Bose–Bose mixture on the chain with third neighbours at filling 1/4 + 1/4

Each site of the infinite chain with third neighbours (short bonds join i to i + 1, and long bonds i to i + 3) holds any number of bosons a and b, with n = n_a + n_b. A site has 2 short bonds and 2 long bonds.
H = −Σ_short K_ij − ½ Σ_long K_ij + Σ u_i, with K_ij = a_i†a_j + ½b_i†b_j + h.c. and u = 10n_a(n_a − 1) + 10n_b(n_b − 1) + 10n_a n_b.
Bound e, the lowest energy per site at mean density ⟨n_a⟩ = 1/4 and ⟨n_b⟩ = 1/4.

Bounds and percentage ranges are rounded outwards (lower ends down, upper ends up). Gaps and other percentages come from the printed numbers.

Anderson's bound writes H as a sum of overlapping cluster Hamiltonians h, each at least its lowest level. A chemical potential handles the density: replacing u by v = u + 0.8n_a − 0.7n_b shifts e by 0.025. Each h conserves N = Σ n, so small N can be diagonalized (levels at or near the minimum are rounded down, to certified floors). For the tail of large N, h is bounded by a sum of one-site floors, since K_ij ≤ κ_i + κ_j with κ = n_a + ½n_b, and minimizing over the composition gives u ≥ (15/2)n² − 10n. Of the coefficients of n_a and n_b, the lower is used for n.
A short bond has h = −K₁₂ + (1/3)(v₁ + v₂). On |a, b⟩, |ab, 0⟩ (symmetrized) it is [1/30, −3/2; −3/2, 101/30]. For N = 0…2 the lowest levels, with their (N_a, N_b), are 0, −0.7334 (1, 0), −0.613 (0, 2). For whole n the floor is 2.5n² − (61/15)n ≥ 3n − 137/30 on each end, so h ≥ 3N − 137/15, which is at least −0.1334 from N = 3 on.
A long bond has 1/2 times the h of a short bond.
So e ≥ −0.025 − 0.7334 − 0.3667 ≥ −1.126.

For the star of bonds around a site, let h be 0.53u + 0.61n_a − 0.02n_b at the centre, plus the mean of 0.31u + 0.34n_a + 0.01n_b − K over its 2 short neighbours, plus the mean of 0.16u + 0.11n_a − 0.5K over its 2 long neighbours. For N = 0…8 the lowest levels, with their (N_a, N_b), are 0, −0.448 (1, 0), −0.5558 (1, 1), −0.5567 (2, 1), −0.471 (1, 3), −0.156 (0, 5), 0.655 (2, 4), 1.533 (2, 5), 3.118 (3, 5). For whole n the floor is 3.975n² − 6.19n ≥ 2n − 4.215 on the centre, 1.1625n² − 1.88n ≥ 2n − 3.11 on each of 2 tips and 0.6n² − 0.995n ≥ 2n − 3.59 on each of 2 tips, so h ≥ 2N − 17.615, which is at least 0.385 from N = 9 on. The stars add up to H with u replaced by u + 1.06n_a − 0.01n_b, so e ≥ −0.2625 − 0.5567 ≥ −0.820.

Trial states bound e from above. The best Gutzwiller product of one-site states that was found has probabilities P(0), P(1), … ≈ 0.508, 0.484, 0.008, <0.001, … with |⟨a⟩| = 0.42 and |⟨b⟩| = 0.40. From its unrounded amplitudes, on-site energy 0.0983 and hopping −0.7619 give e ≤ −0.663. Products of clusters of 2 sites, holding 1/2 of the short bonds, give −0.684. Matrix-product states of bond dimension 2, 4, 8 and 12 give −0.722, −0.734, −0.737 and −0.738.

In the table, a cluster's bonds first have equal weights within a class, each with its share of its ends. Then each u, n_a, n_b and bond gets its own weight. The chemical potential is optimized for every entry. Sectors up to the listed N are certified one by one, on symmetric states, which hold the lowest level by Perron–Frobenius. Gaps from the reweighted bounds to −0.738 are relative to T = 0.825, the size of the hopping energy in the matrix-product state.
clusters | sites | N ≤ | states in the largest sector | e ≥ (equal) | e ≥ (reweighted) | gap | seconds
bonds | 2, 2 | 18 | 50 | −1.126 | −1.126 | 47% | 1
pairs of adjacent bonds of one class | 3, 3 | 5 | 32 | −0.913 | −0.905 | 20% | 0.2
4-rings | 4, 4 | 6 | 200 | −0.896 | −0.895 | 19% | 0.5
4 consecutive sites | 4 | 6 | 200 | −0.897 | −0.895 | 19% | 0.3
stars | 5 | 8 | 1476 | −0.824 | −0.819 | 9.8% | 1
5 consecutive sites | 5 | 8 | 2468 | −0.820 | −0.819 | 9.8% | 2
6 consecutive sites | 6 | 9 | 15876 | −0.813 | −0.808 | 8.5% | 9

Once averaged over the lattice's symmetries, a state has the same ⟨n⟩, ⟨u⟩ and ⟨K⟩ throughout each class, and reweighting exploits that. The optimum of the equally weighted 6 consecutive sites has these uncertified averages:
part | averages | its best share of the class's u or K
α: 2 sites of degree 2 | ⟨n⟩ = 0.50, ⟨u⟩ = 0.076 | 0.16
β: 2 sites of degree 3 | ⟨n⟩ = 0.50, ⟨u⟩ = 0.085 | 0.42
γ: 2 sites of degree 3 | ⟨n⟩ = 0.50, ⟨u⟩ = 0.086 | 0.42
2 short bonds α–β | ⟨K⟩ = 0.62 | 0.26
2 long bonds α–γ | ⟨K⟩ = 0.60 | 0.50
2 short bonds β–γ | ⟨K⟩ = 0.58 | 0.49
1 long bond β–β | ⟨K⟩ = 0.56 | 0.50
1 short bond γ–γ | ⟨K⟩ = 0.59 | 0.25
After reweighting, ⟨u⟩ = 0.085 on sites, ⟨K⟩ = 0.60 on short bonds and ⟨K⟩ = 0.59 on long bonds. Leaving the weights of n, of u or of the bonds unoptimized gives −0.810, −0.810 or −0.813. With all weights free, also making equivalent sites agree on every P(n) up to n = 4 adds nothing visible. At the reweighted optimum (−0.808) the 6-site cluster has N = 3, and P(n) ≈ 0.508, 0.485, 0.007, <0.001, … on a site of degree 3, against 0.507, 0.486, 0.007, <0.001, … in the matrix-product state. Thus −0.808 ≤ e ≤ −0.738, and the Gutzwiller bound is too high by 9.0% to 18% of T.

With the hopping scaled by s, using reweighted stars:
s | e ≥ | Gutzwiller e ≤
1/4 | −0.188 | −0.146
1/2 | −0.386 | −0.306
3/4 | −0.598 | −0.478
5/4 | −1.050 | −0.859
3/2 | −1.287 | −1.065
2 | −1.779 | −1.502
As e is concave in s, the true hopping energy at s = 1 is at least (−1.779 + 0.738)/1 = −1.041 and at most (−0.738 + 0.188)/0.75 < −0.733.